Levels of a Cornell potential with a softened coupling for charmonium, bounded by its classical partition function

In the continuum in three dimensions, H = −0.625∇² + V(r), in GeV and GeV⁻¹, for two quarks of mass 1.6, with V(r) = −0.6(1 − e^(−r))/r + 0.16r. Bound the lowest level E for ℓ = 0, 1, 2, 5, 7, 8 and 9, from integrals of the Boltzmann factor e^(−tV). Errors, in brackets, are relative to the kinetic energy.

Bounds are rounded outwards (lower ones down, upper ones up). Errors come from the printed numbers, unless stated otherwise.

Dividing out r^ℓ makes each of these levels a ground state in D = 3 + 2ℓ dimensions. There the classical partition function is Z = cJ/(0.625t)^(D/2), with J = ∫r^(D−1) e^(−tV) dr and c = 2^(1−D)/Γ(D/2). Golden–Thompson gives e^(−tE) ≤ Z for every t (Symanzik's bound). One can instead bound the kinetic energy by the density's entropy (log-Sobolev), and then use Gibbs' variational principle. That raises the bound to E ≥ (D ln(e/2) − ln Z)/t, which is exact for an oscillator. For comparison, Hardy's inequality gives E ≥ min[V + 0.15625(D − 2)²/r²]. From above, ψ = e^(−tV/2) has the energy ⟨V⟩ + 0.15625t²⟨V′²⟩, where V′ = 0.16 + 0.6(1 − e^(−r))/r² − 0.6e^(−r)/r. Integrals are enclosed in interval arithmetic, and errors are measured from the middle of a validated node count's interval.

For ℓ = 0, D = 3, c = 1/(2√π) and 0.3332 < E < 0.3333, with a kinetic energy near 0.254.
- Hardy's inequality gives the minimum of V + 0.15625/r², at r ≈ 0.99, so E ≥ −0.064 (156%).
- Symanzik, at t = 7: J ≈ 10.09 and ln Z ≈ −1.168, so E ≥ 0.166 (66%).
- Log-Sobolev, at t = 6: J ≈ 10.162, so tE is at least about 0.9206 + 0.9295, and E ≥ 0.308 (9.9%). Numerically, Gibbs' step causes 84% of the unrounded error.
- The trial state, at t = 5.2: ⟨V⟩ ≈ 0.1739 and ⟨V′²⟩ ≈ 0.0666278, so E ≤ 0.456 (48%).

The log-Sobolev bound in the other sectors:
ℓ | c | t | J | ln Z | lower
1 | 1/(12√π) | 7.5 | 38.461 | −3.2699 | 0.640 (6.3%)
2 | 1/(120√π) | 8.7 | 255.23 | −5.7443 | 0.907 (4.1%)
5 | 1/(665280√π) | 11.3 | 630480 | −13.3323 | 1.532 (1.9%)
7 | 1/(518918400√π) | 12.5 | 4.19919×10⁸ | −18.25771 | 1.8779 (1.2%)
8 | 1/(17643225600√π) | 13 | 1.46306×10¹⁰ | −20.66159 | 2.0378 (1.0%)
9 | 1/(670442572800√π) | 13.5 | 5.64391×10¹¹ | −23.13776 | 2.1912 (0.92%)

The other two lower bounds, the trial state's upper bound, and the true level with its uncertified kinetic energy:
ℓ | Hardy | Symanzik | trial state | E between | ⟨T⟩
1 | 0.399 (78%) | 0.451 (63%) | 0.756 (28%) | 0.6611 and 0.6612 | 0.335
2 | 0.711 (53%) | 0.679 (61%) | 0.997 (18%) | 0.9236 and 0.9237 | 0.403
5 | 1.385 (27%) | 1.208 (58%) | 1.584 (7.1%) | 1.5428 and 1.5429 | 0.577
7 | 1.744 (21%) | 1.497 (57%) | 1.919 (4.8%) | 1.88610 and 1.88611 | 0.680
8 | 1.910 (19%) | 1.630 (57%) | 2.075 (4.1%) | 2.04539 and 2.04540 | 0.729
9 | 2.068 (17%) | 1.757 (57%) | 2.225 (3.4%) | 2.19831 and 2.19832 | 0.777

Hardy beats Symanzik for ℓ = 2, 5, 7, 8 and 9, but never beats log-Sobolev here.